Cutting a C₁₄H₁₄ hydrocarbon with one hexagon into fragments: lower bounds in the Hubbard model

The molecule is C₁₄H₁₄, with the SMILES C=CC=C1C(=C)C=CC(=C)C1=CC=C. Its 14 carbons, numbered in that order, have one π orbital each, and the 14 bonds are 1–2–3–4–5–6, 7–8–9–10, 11–12–13–14, 4–11, 5–7 and 9–11. The Hamiltonian is H = −t Σ hᵢⱼ + U Σ nᵢ↑nᵢ↓, where hᵢⱼ = Σσ (c†ᵢσ cⱼσ + h.c.) hops along a bond. Here t = 1 and U = 8, so energies are in units of t.

We bound E₀, the lowest energy of this finite lattice model with 14 π electrons, using interacting pieces of at most six atoms.

Bounds are rounded outwards (lower ones down, upper ones up, after a tiny safety margin that can shift even round values). Gaps and percentages come from the printed numbers.

From above, the best determinant found, which breaks spin symmetry with |n↑ − n↓| up to 0.97, gives −3.431 and a matrix-product state of bond dimension 200 gives E₀ ≤ −4.541, with a hopping energy of −8.61. For a lower bound, put xᵢ = nᵢ − 1 and qᵢ = xᵢ²/2. Since Σxᵢ = 0, the on-site terms equal 8Σqᵢ. If H is cut into pieces, E₀ is at least the sum of their lowest eigenvalues, each taken over all electron numbers N and spins S (Anderson's bound).

Start with the hexagons with linking pieces. A linking piece is a bond that those rings miss, with its neighbours if that makes at most six. Each term is shared equally among those of the seven pieces that contain it. Like pieces share a row.

piece | how many | N, S | energy ≥
−h₁₂ − 0.5(h₂₃ + h₃₄) + 8q₁ + 4(q₂ + q₃) + 1.6q₄ | 2 | 4, 0 | −0.9976
−0.5(h₂₃ + h₃₄) − (1/3)(h₄₅ + h₄,₁₁) + 4(q₂ + q₃) + 1.6(q₄ + q₁₁) + (8/3)q₅ | 2 | 5, 1/2 | −0.6857
−(1/3)h₄₅ − h₅₆ − 0.5h₅₇ + 1.6q₄ + (8/3)q₅ + 8q₆ + 4q₇ | 2 | 4, 1 | −0.8156
−(1/3)(h₄₅ + h₄,₁₁ + h₉,₁₁) − 0.5(h₅₇ + h₈₉) − h₇₈ + 1.6(q₄ + q₁₁) + (8/3)(q₅ + q₉) + 4(q₇ + q₈) | 1 | 6, 0 | −1.5210

So E₀ ≥ −2×0.9976 − 2×0.6857 − 2×0.8156 − 1.5210 = −6.5188. The pieces' ground states disagree: ⟨h₃₄⟩ is 0.64 in {2, 3, 4, 5, 11} but 1.15 in {1, 2, 3, 4} (the symmetry-averaged trial state has 0.71), and ⟨q₇⟩ is 0.016 in {4, 5, 6, 7} but 0.086 in {4, 5, 7, 8, 9, 11} (the trial state has 0.037). Moving a little of a term to the piece where it contributes the higher energy raises the sum.

The next table tunes the shares, then adds a free-electron piece that spans the whole graph (its minimum is −Σ|one-electron levels|), and then lets overlapping pieces trade terms Sᵢ·Sⱼ, xᵢxⱼ and longer hops that cancel in the sum. A piece that lies inside a larger one is dropped.

pieces | how many | atoms in each | equal | tuned | free piece | trades | gap/hopping energy | seconds
bonds | 14 | 2 | −11.988 | −11.599 | −10.869 | −10.869 | 73% | 1.1
stars (an atom and its neighbours) | 10 | 3–4 | −6.731 | −5.297 | −5.297 | −5.227 | 8.0% | 2.2
connected triples | 18 | 3 | −7.464 | −6.336 | −6.336 | −6.197 | 19% | 3.8
hexagons with linking pieces | 7 | 4–6 | −6.519 | −5.027 | −5.027 | −4.893 | 4.1% | 10
connected sets of four | 27 | 4 | −7.470 | −5.126 | −5.126 | −4.989 | 5.2% | 12
bonds with all their neighbours | 10 | 4–6 | −6.476 | −4.904 | −4.904 | −4.816 | 3.2% | 36

For the bonds with all their neighbours, the three steps remove 81%, 0% and 5% of the equal shares' gap.

Here is a whole certificate on the bonds with all their neighbours, with the shares from the column “tuned” rounded. One piece is left with no terms. Copies are images under the twofold symmetry of H. A piece's slack is its mean in the symmetry-averaged trial state less its bound.

piece | copies | N, S | energy ≥ | slack
−(h₁₂ + h₂₃) − 0.4h₃₄ + 8(q₁ + q₂) + 6.8q₃ − 0.2q₄ | 2 | 4, 0 | −0.885 | 0.036
0.05q₄ | 2 | 1, 1/2 | −0.001 | 0.003
−0.05(h₃₄ + h₄,₁₁ + h₅₇) − 0.1(h₄₅ + h₅₆) + 0.1q₃ + 0.8q₄ + 0.75(q₅ + q₆) + 0.05q₇ | 2 | 6, 0 | −0.119 | 0.013
−0.55(h₃₄ + h₁₁,₁₂) − 0.4(h₄₅ + h₉,₁₁) − 0.9h₄,₁₁ + 1.1(q₃ + q₁₂) + 7.45(q₄ + q₁₁) + 0.05(q₅ + q₉) | 1 | 6, 0 | −0.932 | 0.161
−0.5(h₄₅ + h₇₈) − 0.9h₅₆ − 0.95h₅₇ − 0.1q₄ + 7.2q₅ + 7.25q₆ + 7.5q₇ + 0.45q₈ | 2 | 4, 0 or 6, 0 | −0.991 | 0.058

So E₀ ≥ −2×0.885 − 2×0.001 − 2×0.119 − 0.932 − 2×0.991 = −4.924. The slacks of all copies add up to 0.381, which is this certificate's gap up to rounding, and 42% of that lies in the piece on {3, 4, 5, 9, 11, 12}. The best entry in the table of all the cuts gives −4.816 ≤ E₀ ≤ −4.541.